The best order of 8 unequal inverse-square repellers on a ring

8 classical particles move on a circle of radius 1: 3 of kind A (charge q = 2), 2 of kind B (charge q = 3), 2 of kind C (charge q = 4) and 1 of kind D (charge q = 6). A pair at chord distance r adds qq′/r². Find the order in the ground state, and enclose its energy E₀.

Bounds, including the cost of other orders, are rounded outwards (lower ones down, upper ones up), and the closest rival's energy down and its slack up. Percentages come from the printed bounds.

Clusters first. Each pair is best off diametrically opposite, which gives AA 3 × 1, AB 6 × 1.5, AC 6 × 2, AD 3 × 3, BB 1 × 2.25, BC 4 × 3, BD 2 × 4.5, CC 1 × 4, CD 2 × 6. So E₀ ≥ 72.25. The sum of a triple's three such pair energies has the minimum (certified as below) AAA 4.000 (×1), AAB 5.303 (×6), AAC 6.562 (×6), AAD 9.000 (×3), ABB 6.956 (×3), ABC 8.552 (×12), ABD 11.638 (×6), ACC 10.472 (×3), ACD 14.186 (×6), BBC 10.968 (×2), BBD 14.763 (×1), BCC 13.292 (×2), BCD 17.770 (×4), CCD 21.211 (×1). Each pair lies in 6 triples, and dividing the total by 6 gives E₀ ≥ 94.60. The 70 clusters of 4, divided by 15, give 116.72. The 56 clusters of 5, divided by 20, give 138.91.

In a fixed cyclic order a pair's angle θ stays between 0 and 2π, and with r = 2 sin(θ/2) its energy has a second derivative of at least (1/8)qq′. Under shifts δ with Σqδ = 0, the pairs' Taylor terms ½ × (1/8)qq′(δ − δ′)² add up to (13/8)Σqδ², as Σq = 26. So trial angles with net torques G (per radian) bound their whole order by E ≥ E_trial − Σ (2/13)G²/q. Take ABBCACAD at 0, 39.8, 83.9, 131.8, 175, 218.2, 261.7, 311 degrees. For each later particle, a row gives the distance, the pair energy and the torque on that particle, each calculated from the angles.
A₁ | 0.681, 12.94686, 35.765 | 1.337, 3.3567, 3.735 | 1.826, 2.40019, 1.074 | 1.998, 1.00191, 0.044 | 1.89, 2.23982, −0.776 | 1.513, 1.74771, −1.511 | 0.829, 17.44485, −38.279
B₂ | 0.751, 15.9646, 39.415 | 1.439, 5.79766, 5.599 | 1.849, 1.75483, 0.723 | 2, 3.00058, 0.042 | 1.868, 1.71988, −0.658 | 1.399, 9.19251, −9.387
B₃ | 0.812, 18.20535, 40.986 | 1.428, 2.94349, 2.888 | 1.843, 3.5327, 1.489 | 2, 1.50055, 0.029 | 1.833, 5.35485, −2.334
C₄ | 0.736, 14.75844, 37.276 | 1.369, 8.53598, 9.09 | 1.812, 2.43687, 1.139 | 2, 6.00029, 0.042
A₅ | 0.736, 14.75844, 37.276 | 1.373, 2.12216, 2.248 | 1.854, 3.48971, 1.41
C₆ | 0.741, 14.56528, 36.508 | 1.448, 11.4411, 10.895
A₇ | 0.834, 17.24626, 37.582
particle | G | slack
A₁ | −0.052 | 0.000208
B₂ | 0.031 | 4.93×10⁻⁵
B₃ | 0.092 | 0.000434
C₄ | 0.112 | 0.000482
A₅ | −0.003 | 6.92×10⁻⁷
C₆ | −0.282 | 0.00306
A₇ | 0.173 | 0.00230
D₈ | −0.071 | 0.000129
The rows' pair energies sum to 41.13804 + 37.43006 + 31.53694 + 31.73158 + 20.37031 + 26.00638 + 17.24626. The minimum for ABBCACAD is therefore in [205.4529, 205.4596].

trial for ABBCACAD | lower | upper | gap/E₀
equal spacing | 123 | 208 | 41%
equilibrium rounded to 5° | 167 | 207 | 19%
equilibrium rounded to 1° | 204.99 | 205.47 | 0.23%
equilibrium rounded to 0.1° | 205.4529 | 205.4596 | 0.0033%
Measured from the final upper bound, the cluster bounds leave 65%, 54%, 43% and 32%.

The closest rival, ABCACBAD, taken at 0, 39.93, 87.81, 130.96, 174.12, 221.99, 261.93, 310.96, has the torques −0.023, 0.023, −0.02, 0.026, −0.033, 0.03, −0.027, 0.024, so it can't go below its energy less its slack, 205.5039 − 0.0003 = 205.5036. Certifying all 108 orders (up to rotation and reflection) at their equilibria, in interval arithmetic, took 0.2 s. The table has the lowest 14 and the highest two.
rank | order | spacings, each to the nearest degree | E, at least
1 | ABBCACAD | 40, 44, 48, 43, 43, 44, 49, 49 | 205.45937
2 | ABCACBAD | 40, 48, 43, 43, 48, 40, 49, 49 | 205.5039
3 | ABBCADAC | 39, 44, 48, 44, 49, 49, 44, 43 | 205.5401
4 | ABCBACAD | 40, 48, 48, 40, 43, 44, 49, 49 | 205.564
5 | ABCABCAD | 40, 48, 43, 40, 48, 44, 49, 49 | 205.566
6 | ABACBCAD | 40, 39, 43, 48, 48, 44, 49, 49 | 205.607
7 | ABCADACB | 39, 48, 44, 49, 49, 44, 48, 39 | 205.657
8 | AACBBCAD | 35, 43, 48, 44, 48, 44, 49, 49 | 205.657
9 | ABBACCAD | 40, 44, 39, 43, 52, 44, 49, 49 | 205.715
10 | AACBCBAD | 35, 43, 48, 48, 48, 40, 49, 49 | 205.717
11 | ABCACABD | 40, 48, 43, 43, 43, 40, 54, 49 | 205.718
12 | ABBDACAC | 39, 44, 54, 49, 44, 43, 43, 43 | 205.720
13 | ABACCBAD | 40, 39, 43, 52, 48, 40, 49, 49 | 205.750
14 | ABCABDAC | 39, 48, 43, 40, 54, 49, 44, 43 | 205.774
107 | AAABBCDC | 35, 34, 39, 44, 48, 59, 59, 43 | 207.57
108 | AAABCDCB | 34, 34, 39, 48, 59, 59, 48, 39 | 207.78
The first equilibrium's energy is at most 205.45938. So 205.45937 ≤ E₀ ≤ 205.45938, and the ground state is ABBCACAD. Any inequivalent order costs at least 0.044 more, about 0.021% of E₀.